Casimir inequalities for a spin-½ Heisenberg strip with four sites, two squares, one octagon and one pendant spin per cell

Each cell n ∈ ℤ has spins aₙ, bₙ, cₙ and dₙ of length ½ (ħ = 1), and

H = Σₙ [aₙ·bₙ + aₙ·aₙ₊₁ + bₙ·cₙ + bₙ·bₙ₊₁ + cₙ·dₙ + cₙ·cₙ₊₁].

Bound the ground-state energy per cell, e, in exact rationals by adding angular momenta.

Bounds and percentage ranges are rounded outwards (lower ends down, upper ends up). The gap and percentages come from the printed bounds.

Averaged over n, let x = ⟨aₙ·bₙ⟩, y = ⟨aₙ·aₙ₊₁⟩, z = ⟨bₙ·cₙ⟩, u = ⟨bₙ·bₙ₊₁⟩, v = ⟨cₙ·dₙ⟩ and w = ⟨cₙ·cₙ₊₁⟩, so that e = x + y + z + u + v + w. A block here is two groups of spins, with one coupling inside each and one between them. The pairs in a group of total length A add up to [A(A + 1) − Σs(s + 1)]/2, and groups of lengths A ≥ B have a scalar product in [−B(A + 1), AB]. A block's lowest level is a linear inequality on the means, and a linear program combines these.

Single bonds give x ≥ −3/4, y ≥ −3/4, z ≥ −3/4, u ≥ −3/4, v ≥ −3/4 and w ≥ −3/4, so e ≥ −3/4 − 3/4 − 3/4 − 3/4 − 3/4 − 3/4 = −9/2 = −4.5.

Blocks of three spins:
- a₁·(b₁ + a₂) ≥ −½×(1 + 1), so x + y ≥ −1 (the last optimum had −3/2).
- c₁·(b₁ + d₁) ≥ −½×(1 + 1), so z + v ≥ −1 (was −3/2).
- b₂·(b₁ + b₃) ≥ −½×(1 + 1), so u ≥ −1/2 (was −3/4).
- c₂·(c₁ + c₃) ≥ −½×(1 + 1), so w ≥ −1/2 (was −3/4).
Then e = (x + y) + (z + v) + u + w ≥ −1 − 1 − 1/2 − 1/2 = −3. An optimal point is x = −1/2, y = −1/2, z = −1/2, u = −1/2, v = −1/2, w = −1/2.

Blocks of four spins:
- a₂·(a₁ + b₂ + a₃) ≥ −½×(3/2 + 1), so x + 2y ≥ −5/4 (was −3/2).
- b₂·(b₁ + a₂ + b₃) ≥ −½×(3/2 + 1), so x + 2u ≥ −5/4 (was −3/2).
- c₁·(b₁ + d₁ + c₂) ≥ −½×(3/2 + 1), so z + v + w ≥ −5/4 (was −3/2).
Then e = (1/2)(x + 2y) + (1/2)(x + 2u) + (z + v + w) ≥ −5/8 − 5/8 − 5/4 = −5/2 = −2.5. An optimal point is x = −3/4, y = −1/4, z = −1/4, u = −1/4, v = −3/4, w = −1/4. Such blocks of five or six gain nothing in x, y, z, u, v and w alone.

All two-group blocks of up to six among nine consecutive spins (ordered a₁, b₁, c₁, d₁, a₂, …), with 26 unknowns, stay at −5/2.

From above, take products of blocks in which two groups at full length are coupled to their least total spin. The projection theorem gives the moments, and a bond between blocks has their product. Periods of 1 and 2 cells were searched.
- Single spins, repeated every two cells: point a₁, c₁, b₂, d₂ up and b₁, d₁, a₂, c₂ down. Then x = −1/4, y = −1/4, z = −1/4, u = −1/4, v = −1/4 and w = −1/4, so e ≤ −3/2 = −1.5.
- Pairs: nothing lower was found.
- Up to five spins, repeated every two cells: couple a₁ + b₂ (spin 1) with b₁ + a₂ (spin 1) to a singlet, so that, for example, ⟨a₁·b₁⟩ = −1/2; couple c₁ with d₁ to a singlet, so that ⟨c₁·d₁⟩ = −3/4; likewise c₂ with d₂. Then x = −1/2, y = (−1/2 + 0)/2 = −1/4, z = 0, u = (−1/2 + 0)/2 = −1/4, v = −3/4 and w = 0, so e ≤ −7/4 = −1.75.

Numerically, locally translation-invariant density matrices on 11 spins certify e ≥ −2.256 (1 s for the best cluster tried), and a matrix-product state of bond dimension 32 certifies e ≤ −2.149 (2 s). The gap between the rational bounds −5/2 and −7/4 is 0.750, about 35% of |e| ≈ 2.149. By the numerical bounds, the rational lower bound's own error is 32 to 47% of that gap.

The matrix-product state has x = −0.404, y = −0.360, z = −0.270, u = −0.322, v = −0.553 and w = −0.240 (uncertified). Its excess over −5/2, which includes its own error, is the sum of each inequality's slack times its multiplier:

inequality | slack | multiplier | product
x + 2y ≥ −5/4 | 0.126 | 1/2 | 0.063
x + 2u ≥ −5/4 | 0.202 | 1/2 | 0.101
z + v + w ≥ −5/4 | 0.187 | 1 | 0.187

These products, from the rounded means, add up to 0.351.

With coupling J on the w bonds, e = x + y + z + u + v + Jw. Other blocks then matter too:
- c₂·(c₁ + b₂ + d₂ + c₃) ≥ −½×(2 + 1), so z + v + 2w ≥ −3/2.

J | optimal x, y, z, u, v, w | e ≥
0 to 2 | −1/4, −1/2, −1/4, −1/2, −3/4, −1/4 | −9/4 − (1/4)J
2 to 4 | −1/4, −1/2, −1/4, −1/2, −1/4, −1/2 | −7/4 − (1/2)J